Cutting uracil into fragments: lower bounds in the Hubbard model

The molecule is C₄H₄N₂O₂, with the SMILES O=C1C=CNC(=O)N1. Its eight heavy atoms, numbered in that order, have one π orbital each, and the eight bonds are 1–2–…–7, 2–8 and 6–8. The Hamiltonian is H = −t Σ hᵢⱼ + Σ εᵢnᵢ + U Σ nᵢ↑nᵢ↓, where hᵢⱼ = Σσ (c†ᵢσ cⱼσ + h.c.) hops along a bond. Here t = 1 and U = 6, so energies are in units of t. The site energy εᵢ is −1 on oxygens 1 and 7, −4.5 on nitrogens 5 and 8, and 0 elsewhere.

We bound E₀, the lowest energy of this finite lattice model with 10 π electrons, using interacting pieces of at most six atoms.

Bounds are rounded outwards (lower ones down, upper ones up). Gaps and percentages come from the printed numbers.

From above, the best determinant found, which breaks spin symmetry with |n↑ − n↓| up to 0.93, gives −10.201 and a Lanczos vector of spin 0 over 3136 determinants gives E₀ ≤ −10.981, with a hopping energy of −5.58. For a lower bound, put xᵢ = nᵢ − 1 and qᵢ = xᵢ²/2. Since Σxᵢ = 2, the on-site terms equal 6Σqᵢ − x₁ − 4.5x₅ − x₇ − 4.5x₈ − 5, and any multiple μ(Σxᵢ − 2) can be subtracted. If H is cut into pieces, E₀ is at least the sum of their lowest eigenvalues, each taken over all electron numbers N and spins S (Anderson's bound).

Start with the hexagons with linking pieces. A linking piece is a bond that those rings miss, with its neighbours if that makes at most six. Each term is shared equally among those of the three pieces that contain it. Here μ = 0, which leaves a constant of −5.

piece | how many | N, S | energy ≥
−h₁₂ − (1/2)(h₂₃ + h₂₈) + 6q₁ + 3(q₂ + q₃) + 2q₈ − x₁ − (3/2)x₈ | 1 | 5, 1/2 | −1.504
−(1/2)(h₂₃ + h₂₈ + h₅₆ + h₆₈) − (h₃₄ + h₄₅) + 3(q₂ + q₃ + q₅ + q₆) + 6q₄ + 2q₈ − (9/4)x₅ − (3/2)x₈ | 1 | 7, 1/2 | −2.772
−(1/2)(h₅₆ + h₆₈) − h₆₇ + 3(q₅ + q₆) + 6q₇ + 2q₈ − (9/4)x₅ − x₇ − (3/2)x₈ | 1 | 6, 0 | −2.260

So E₀ ≥ −5 − 1.504 − 2.772 − 2.260 = −11.536. The pieces' ground states disagree: ⟨h₆₈⟩ is 0.44 in {5, 6, 7, 8} but 1.20 in {2, 3, 4, 5, 6, 8} (the trial state has 0.43), and ⟨q₈⟩ is 0.223 in {2, 3, 4, 5, 6, 8} but 0.475 in {5, 6, 7, 8} (the trial state has 0.449). Moving a little of a term to the piece where it contributes the higher energy raises the sum.

The next table tunes the shares, then adds a free-electron piece that spans the whole graph (its minimum is −Σ|one-electron levels|), and then lets overlapping pieces trade terms Sᵢ·Sⱼ, xᵢxⱼ and longer hops that cancel in the sum. Each entry has its own tuned μ. A piece that lies inside a larger one is dropped.

pieces | how many | atoms in each | equal | tuned | free piece | trades | gap/hopping energy | seconds
bonds | 8 | 2 | −13.587 | −13.114 | −12.509 | −12.509 | 27% | 1.8
stars (an atom and its neighbours) | 6 | 3–4 | −12.135 | −11.392 | −11.381 | −11.264 | 5.1% | 3.6
connected triples | 10 | 3 | −12.501 | −11.790 | −11.759 | −11.546 | 10% | 4.5
hexagons with linking pieces | 3 | 4–6 | −11.514 | −11.102 | −11.102 | −11.066 | 1.5% | 7.0
connected sets of four | 12 | 4 | −12.073 | −11.217 | −11.217 | −11.105 | 2.2% | 14
bonds with all their neighbours | 6 | 4–5 | −11.716 | −11.092 | −11.092 | −11.024 | 0.77% | 12

For the bonds with all their neighbours, the three steps remove 85%, 0% and 9% of the equal shares' gap. The bonds with all their neighbours end above the hexagons with linking pieces, although the latter have up to six atoms.

Here is a whole certificate on the hexagons with linking pieces, with the shares from the column “trades” rounded. Here μ = 0.15, which leaves a constant of −4.7. A piece's slack is its mean in the trial state less its bound.

piece | copies | N, S | energy ≥ | slack
−h₁₂ − 0.02h₁₈ − 0.35h₂₃ − 0.59h₂₈ − 0.05h₃₈ + 6q₁ + 5.71q₂ + 0.02q₃ + 1.84q₈ − 1.15x₁ − 0.38x₂ + 0.15x₃ − 1.04x₈ + 0.62x₂x₃ + 0.25x₂x₈ − 0.21x₃x₈ + 0.15(S₂·S₃ + S₂·S₈) − 0.2S₃·S₈ | 1 | 5, 1/2 | −1.000 | 0.029
−0.65h₂₃ − 0.38h₂₈ − (h₃₄ + h₄₅) + 0.05h₃₈ − 0.55h₅₆ + 0.07h₅₈ − 0.35h₆₈ + 0.29q₂ + 5.98q₃ + 6q₄ + 3.94q₅ + 0.46q₆ + 2.33q₈ + 0.23x₂ − 0.3x₃ − 0.15x₄ − 3.41x₅ + 0.76x₆ − 2.19x₈ − 0.62x₂x₃ − 0.25x₂x₈ + 0.21x₃x₈ − 0.77x₅x₆ − 0.19x₅x₈ − 0.18x₆x₈ − 0.15(S₂·S₃ + S₂·S₈) + 0.2S₃·S₈ + 0.01S₅·S₆ + 0.26S₅·S₈ − 0.2S₆·S₈ | 1 | 7, 1/2 | −3.926 | 0.043
−0.45h₅₆ − 0.08h₅₈ − h₆₇ − 0.62h₆₈ − 0.02h₇₈ + 2.06q₅ + 5.54q₆ + 6q₇ + 1.83q₈ − 1.24x₅ − 0.91x₆ − 1.15x₇ − 1.22x₈ + 0.77x₅x₆ + 0.19x₅x₈ + 0.18x₆x₈ − 0.01S₅·S₆ − 0.26S₅·S₈ + 0.2S₆·S₈ | 1 | 5, 1/2 | −1.226 | 0.018
0.02(h₁₈ + h₇₈) − 0.03(h₂₈ + h₆₈) + 0.01h₅₈ − 0.2x₈ | 1 | free | −0.226 | 0.007

So E₀ ≥ −4.7 − 1.000 − 3.926 − 1.226 − 0.226 = −11.078. The slacks add up to 0.097, which is this certificate's gap, and 44% of that lies in the piece on {2, 3, 4, 5, 6, 8}. The best entry in the table of all the cuts gives −11.024 ≤ E₀ ≤ −10.981.